Temple and Schur bounds for Ni₃ as a triangle

All 3 sites are Ni²⁺ (s = 1). H = Σ J Sᵢ·Sⱼ over 3 bonds (model values, cm⁻¹):
J = 10 on 2–3
J = 9 on 1–2
J = 6 on 1–3
Bound E(S), the lowest energy of total spin S, and find the ground state's spin.

Bounds are rounded outwards (lower ones down, upper ones up), and the squared elements w and the terms of Schur's sum are rounded up. Errors and differences come from the printed numbers.

With S(…) summing spins, H is H₀ = 6 S₁·S₃ + 9 S(1,3)·S₂ plus V = S₂·S₃. If S(1,3) has spin a, H₀ has Kambe's levels ε = −1.5 a(a+1) + 4.5 S(S+1) − 21. Also S₂·S₃ ≥ −1×(1 + 1) = −2.

By Weyl, a sector's nth level is at least its nth ε − 2; ρ is this bound for n = 2. Its first Kambe state has ⟨H⟩ = η ≥ E, where each bond of V adds J × projection factors × the dot product of the groups it joins. V's squared elements w to other states follow from 6j symbols, and only nonzero ones are listed. Temple gives E ≥ η − Σw/(ρ − η) if η < ρ. The Schur complement gives E ≥ L if L < ρ and Σ w/(ε − 2 − L) ≤ η − L.

S = 1, 3 multiplets: a = 2 at ε = −21, 1 at −15, 0 at −12.
  η = −21 + 1×(1/2)×(−3) = −22.5, and ρ = −17.
  To a = 1 at −15: w < 0.4167
  Temple: E ≥ −22.5 − 0.4167/5.5 ≥ −22.5758.
  Schur: L = −22.5748 works, as 0.4167/5.5748 ≤ 0.07475 ≤ 0.0748.

S = 0, 1 multiplet: a = 1 at ε = −24.
  η = −24 + 1×(1/2)×(−2) = −25, which is E.

Diagonalization certifies −22.56010 ≤ E(1) ≤ −22.56009. Errors from that upper end, relative to η − E ≈ −22.5 + 22.56009 = 0.06009, with Schur and Ritz keeping the lowest Kambe states exactly:
  Weyl: ≥ −23 (732%)
  Temple: ≥ −22.5758 (26%)
  1 state: ≥ −22.5748 (24%), ≤ −22.5 (100%)
  2 states: ≥ −22.56035 (0.43%), ≤ −22.5590 (1.8%)
Second-order perturbation theory, −22.5 − 0.4167/6 ≈ −22.5695, is too low by 16% of η − E.

For other spins Weyl gives E(2) ≥ −5 from a = 2, E(3) ≥ 22 from a = 2. So S = 0 is lowest, by between −22.5601 + 25 = 2.4399 and −22.56009 + 25 = 2.43991 cm⁻¹.